A one-dimensional cluster A₃B with contact forces

The real line holds three bosons A of mass 3 and one particle B of mass 4. H = Σpᵢ²/2mᵢ + Σgᵢⱼδ(xᵢ − xⱼ) over six pairs (ħ = 1), where g(AA) = −3 and g(AB) = −1. Is A₃B stable, and where is the bottom E of its spectrum?

Decimal bounds, including those on the margin of stability, are rounded outwards (lower ones down, upper ones up). Percentages come from the printed bounds.

A pair of reduced mass μ has the cusp exp(−κ|x|), with κ = −μg: κ(AA) = 3 × 3/2 = 9/2 and κ(AB) = 1 × 12/7 = 12/7. So A₂ is bound at −½ × 9/2 × 3 = −27/4 and AB is bound at −½ × 12/7 × 1 = −6/7.

Hall–Post: the internal kinetic energy is the sum of the pairs' relative ones with weights (mᵢ + mⱼ)/13, and each weight divides that pair's energy. That gives E ≥ −3 × (27/4)/(6/13) − 3 × (6/7)/(7/13) = −19071/392 ≥ −48.6506.

Barta: E is at least the least Hψ/ψ of any positive ψ. The product ψ of the six cusps cancels every δ, and decays in each gap at the rate a = Σκ of the pairs spanning it. With vᵢ = −∂ᵢ ln ψ/mᵢ, the two orderings up to reflection have
ordering | a | v | Hψ/ψ = −Σ½mv² | probability
AAAB | 75/7, 87/7, 36/7 | −25/7, −4/7, 17/7, 9/7 | −1875/98 − 24/49 − 867/98 − 162/49 = −1557/49 | 25/37
AABA | 75/7, 87/7, 75/7 | −25/7, −4/7, 3/7, 25/7 | −1875/98 − 24/49 − 18/49 − 1875/98 = −1917/49 | 12/37
The least value, in AABA, proves E ≥ −1917/49 ≥ −39.1225. The probabilities go as 1/Πa, and averaging gives E ≤ −8847/259 ≤ −34.1583.

The v need not be a gradient. Squaring ∂ᵢ + mᵢvᵢ proves E ≥ −max Σ½mv² whenever the separation speeds of two neighbours, before and after their exchange, add up to at least −2g: 6 for AA and 2 for AB. The optimum rounds to this, with v reversed and negated in mirror images.
ordering | v | Σ½mv²
AAAB | −3.71, −0.71, 2.29, 1.61 | 34.45265
AABA | −3.46, −0.46, 0.54, 3.22 | 34.4106
In AAAB, for instance, AA has 2 × 3 = 6 and AB has −0.68 + 2.68 = 2 with AABA. Hence E ≥ −34.45265.

For an upper bound, let the rate in a gap depend freely on the two groups that it separates: a = 10.7 for A–A₂B, 6.1 for B–A₃ and 12.7 for A₂–AB.
ordering | probability | v | Σ½mv² | contacts Σga
AAAB | 0.6369 | −107/30, −2/3, 2.2, 1.525 | 31.66 | −32.1 − 38.1 − 6.1 = −76.3
AABA | 0.3631 | −107/30, −2/3, 0.5, 107/30 | 39.33 | −32.1 − 12.7 − 10.7 = −55.5
The unrounded entries give E ≤ −34.3029, and sums of 3, 8 and 24 such functions, with identical particles told apart and then symmetrized, give −34.3361, −34.3595 and −34.3653 (1.1 s).

Against E ≤ −34.3653, relative gaps are 42% for Hall–Post, 14% for Barta and 0.21% for the unrounded v, whose bound is −34.4358 (8 ms). Uncertified, the optimum's multipliers (and the trial state) give probability 0.601 (0.621) to AAAB and 0.399 (0.379) to AABA, while ⟨δ⟩ is 6.27 (6.26) for AA and 4.14 (4.12) for AB.

The same bound on the fragments gives thresholds of −27 for B + A₃, at least −10.0834 for A + A₂B and −213/28 for A₂ + AB. So A₃B is stable, by at least 7.3653 and at most 7.4358, against B + A₃.